Bounds from closed walks for the Hubbard model on a chain with four-rings and five sites per cell at n = 1

Spin-½ electrons move on an infinite one-dimensional lattice with sites A, B, C, D and E in each cell. Each cell's bonds, with the far end's cell offset in brackets, are of four types:
  α: A–E, with t = 1
  β: C–E, D–E, with t = 1
  γ: A–A(1), with t = 1
  δ: B–C, B–D, with t = 1.5
Coordination numbers are 3 for A and E, and 2 for B, C and D.

  H = −Σ_bonds t T_ij + Σ_sites U d_i,

with T_ij = Σ_σ (c†_iσ c_jσ + h.c.), n_i = n_i↑ + n_i↓ and d_i = n_i↑ n_i↓. Here U = 8. There is n = 1 electron per site, and e is the ground-state energy per site. What do closed walks prove about e and ⟨d⟩?

Bounds are rounded outwards (lower ones down, upper ones up). Gaps come from the printed bounds, as does the percentage after “at least”, which is rounded down.

The Langer–Mattis bound. The lattice is bipartite, so averaging over particle–hole conjugation makes every ⟨n_iσ⟩ = ½. Then b_iσ = (2n_i,−σ − 1)c_iσ has {b, b†} = 1 and ⟨{c, b†}⟩ = 0, so c and b obey Pauli's principle as two orbitals would. Since d = (c†b + b†c)/4 + n_σ/2, H is quadratic in them apart from U/4 per site, and a level ε of the hopping matrix gives the block [[ε, 1], [1, 0]] for each spin. Filling the negative levels gives
  e ≥ 2 − avg √(ε² + 4),
where avg is the mean over that matrix's spectrum. The Fermi sea in a staggered magnetic field ±Δ has ⟨d_i⟩ = ¼ − m_i², m_i being its staggered shift of ⟨n_i↑⟩. With |U|m² ≥ 2Δm − Δ²/|U|,
  e ≤ 2 + Δ²/8 − avg √(ε² + Δ²).

At wave number k the levels solve ε⁵ + (2 cos k)ε⁴ − 7.5ε³ − (13 cos k)ε² + 4.5ε = 0. Let w count the walks of j steps to each site, weighted by the product of their t. Then Σw², averaged over the start, is M_2j = avg ε^2j.
  From A, by j:
    1: 1 on A(−1), E, A(1). Σw² = 3.
    2: 3 on A; 1 on A(−2), E(−1), C, D, E(1), A(2). Σw² = 15.
    3: 5 on A(−1), E, A(1); 3 on B; 1 on A(−3), E(−2), C(−1), D(−1), C(1), D(1), E(2), A(3). Σw² = 92.
    4: 15 on A; 9.5 on C, D; 7 on A(−2), E(−1), E(1), A(2); 3 on B(−1), B(1); 1 on A(−4), E(−3), C(−2), D(−2), C(2), D(2), E(3), A(4). Σw² = 627.5.
  From B, by j:
    1: 1.5 on C, D. Σw² = 4.5.
    2: 4.5 on B; 3 on E. Σw² = 29.25.
    3: 9.75 on C, D; 3 on A. Σw² = 199.125.
    4: 29.25 on B; 22.5 on E; 3 on A(−1), A(1). Σw² = 1379.8125.
    5: 66.375 on C, D; 28.5 on A; 3 on A(−2), E(−1), E(1), A(2). Σw² ≈ 9659.5.
    6: 199.125 on B; 161.25 on E; 34.5 on A(−1), A(1); 3 on A(−3), E(−2), C(−1), D(−1), C(1), D(1), E(2), A(3). Σw² ≈ 68105.
  From C (and likewise D), by j:
    1: 1.5 on B; 1 on E. Σw² = 3.25.
    2: 3.25 on C, D; 1 on A. Σw² = 22.125.
    3: 9.75 on B; 7.5 on E; 1 on A(−1), A(1). Σw² = 153.3125.
    4: 22.125 on C, D; 9.5 on A; 1 on A(−2), E(−1), E(1), A(2). Σw² ≈ 1073.3.
    5: 66.375 on B; 53.75 on E; 11.5 on A(−1), A(1); 1 on A(−3), E(−2), C(−1), D(−1), C(1), D(1), E(2), A(3). Σw² ≈ 7567.2.
  From E, by j:
    1: 1 on A, C, D. Σw² = 3.
    2: 3 on B, E; 1 on A(−1), A(1). Σw² = 20.
    3: 7.5 on C, D; 5 on A; 1 on A(−2), E(−1), E(1), A(2). Σw² = 141.5.
    4: 22.5 on B; 20 on E; 7 on A(−1), A(1); 1 on A(−3), E(−2), C(−1), D(−1), C(1), D(1), E(2), A(3). Σw² = 1012.25.
    5: 53.75 on C, D; 34 on A; 9 on A(−2), E(−1), E(1), A(2); 3 on B(−1), B(1); 1 on A(−4), E(−3), C(−2), D(−2), C(2), D(2), E(3), A(4). Σw² = 7284.125.
Carried on to j = 6, this gives M_2 = (3 + 4.5 + 2 × 3.25 + 3)/5 = 3.4, M_4 = (15 + 29.25 + 2 × 22.125 + 20)/5 = 21.7, M_6 = (92 + 199.125 + 2 × 153.3125 + 141.5)/5 = 147.85, M_8 = 1033.225, M_10 = 7321.4625 and M_12 ≈ 52355. Numbers marked ≈ are rounded from exact fractions, which the later steps use.

In x = ε², the square root has negative even derivatives and positive odd ones. So Gauss's quadrature overestimates its mean, and Radau's, with an extra node at x = 0, underestimates it.
  One Gauss node, at M_2: e ≥ 2 − √(3.4 + 4) ≥ −0.7203.
  One Radau node, at M_4/M_2 = 217/34 with weight M_2²/M_4 = 578/1085, and Δ = 3.6: 2 + 1.62 − (507/1085) × 3.6 − (578/1085)√(217/34 + 12.96) gives e ≤ −0.4051.
More nodes are zeros of the orthogonal polynomials P_(j+1) = εP_j − a_j P_(j−1), with a_j = 3.4, 507/170, 2650/2873, 101864/44785, ≈1.5944, ≈2.4038. An equation with ≈ has rounded coefficients, and the nodes solve the exact one. Each sum is of weight × square root, and its bound is certified from unrounded values.
  Gauss, to M_6: 338x² − 2469x + 1060 = 0 at 0.45805 and 6.84669; 0.53950 × 2.11141 + 0.46050 × 3.29343 ≈ 2.65573, so e ≥ −0.6558.
  Radau, to M_8, Δ = 3.6: 530x² − 5077x + 9356 = 0 at 2.49013 and 7.08911; 0.38427 × 3.60000 + 0.20983 × 3.93067 + 0.40590 × 4.47762 ≈ 4.02561, so e ≤ −0.4056.
  Gauss, to M_10: x³ − 11.174x² + 29.299x − 5.0001 ≈ 0 at 0.18325, 3.78880 and 7.20157; 0.45912 × 2.04530 + 0.16975 × 2.79084 + 0.37113 × 3.34687 ≈ 2.65491, so e ≥ −0.6550.
  Radau, to M_12, Δ = 3.6: x³ − 13.577x² + 52.326x − 47.435 ≈ 0 at 1.30724, 4.97175 and 7.29847; 0.34376 × 3.60000 + 0.17279 × 3.77720 + 0.15228 × 4.23459 + 0.33117 × 4.50094 ≈ 4.02562, so e ≤ −0.4056.
Walks of 16, 24 or 32 steps give −0.6549 ≤ e ≤ −0.4056, in <0.1 s. By Radau's rule the lower formula is at most −0.6548.

Anderson's bound instead spreads one cell of H − μN over equivalent terms of an operator h on the sites A0 B0 C0 D0 E0 A1 (I) and A0 A1 C1 D1 E1 A2 (II), numbered from 1, and takes its lowest level over all particle numbers. Sites are named by position, so B1 is site B of cell 1. The best weights, at μ = 4, round to
  h on I = −0.43 T_15 − 1.86(T_35 + T_45)/2 − 3(T_23 + T_24)/2 − 0.08 d_1 + 8 d_2 + 16(d_3 + d_4)/2 + 6.03 d_5 + 0.04 n_1 − 4 n_2 − 8(n_3 + n_4)/2 − 3.01 n_5.
  h on II = −0.57 T_25 − 0.14(T_35 + T_45)/2 − (T_12 + T_26)/2 + 0.77(d_1 + d_6)/2 + 7.31 d_2 + 1.97 d_5 − 0.39(n_1 + n_6)/2 − 3.65 n_2 − 0.99 n_5.
With 0, 1, 2, … electrons the lowest levels are about 0.00, −6.39, −11.68, −14.48, −17.079, −17.079, −17.079, −17.079, −17.079, −14.47, −11.67, −6.39, 0.01 on I; 0.00, −3.90, −5.12, −5.46, −5.608, −5.630, −5.630, −5.630, −5.608, −5.46, −5.13, −3.92, −0.01 on II. The proved minima give e ≥ [−17.0791 − 5.6299 + 4 × 5]/5 = −0.5418.
Below, U varies, and the best bounds' gap is relative to |upper bound|.
U | Langer–Mattis | cluster | upper bound | gap
2 | −1.1493 | −1.1240 | −1.0242 | 9.7%
4 | −0.9328 | −0.8541 | −0.7124 | 20%
8 | −0.6549 | −0.5418 | −0.4056 | 34%
16 | −0.3898 | −0.2957 | −0.2100 | 41%
32 | −0.2075 | −0.1510 | −0.1059 | 43%
The cluster is better in every row. At large U the two formulas tend to −6.8/|U| and −3.4/|U|.

At U = 8, a matrix-product state of bond dimension 100 improves the upper bound to −0.5076, so at least 40% of the gap between the two 32-step bounds lies on the upper side. Thus −0.5418 ≤ e ≤ −0.5076. The lower bound comes from the cluster, as worked above. Since e is concave in U with slope ⟨d⟩, the chord to U = 16 gives ⟨d⟩ ≥ (−0.2957 + 0.5076)/8 ≥ 0.026, and that to U = 4 gives ⟨d⟩ ≤ (−0.5076 + 0.8541)/4 ≤ 0.087. Uncertified, the lower formula's slope is 0.052, and the best trial state has 0.048.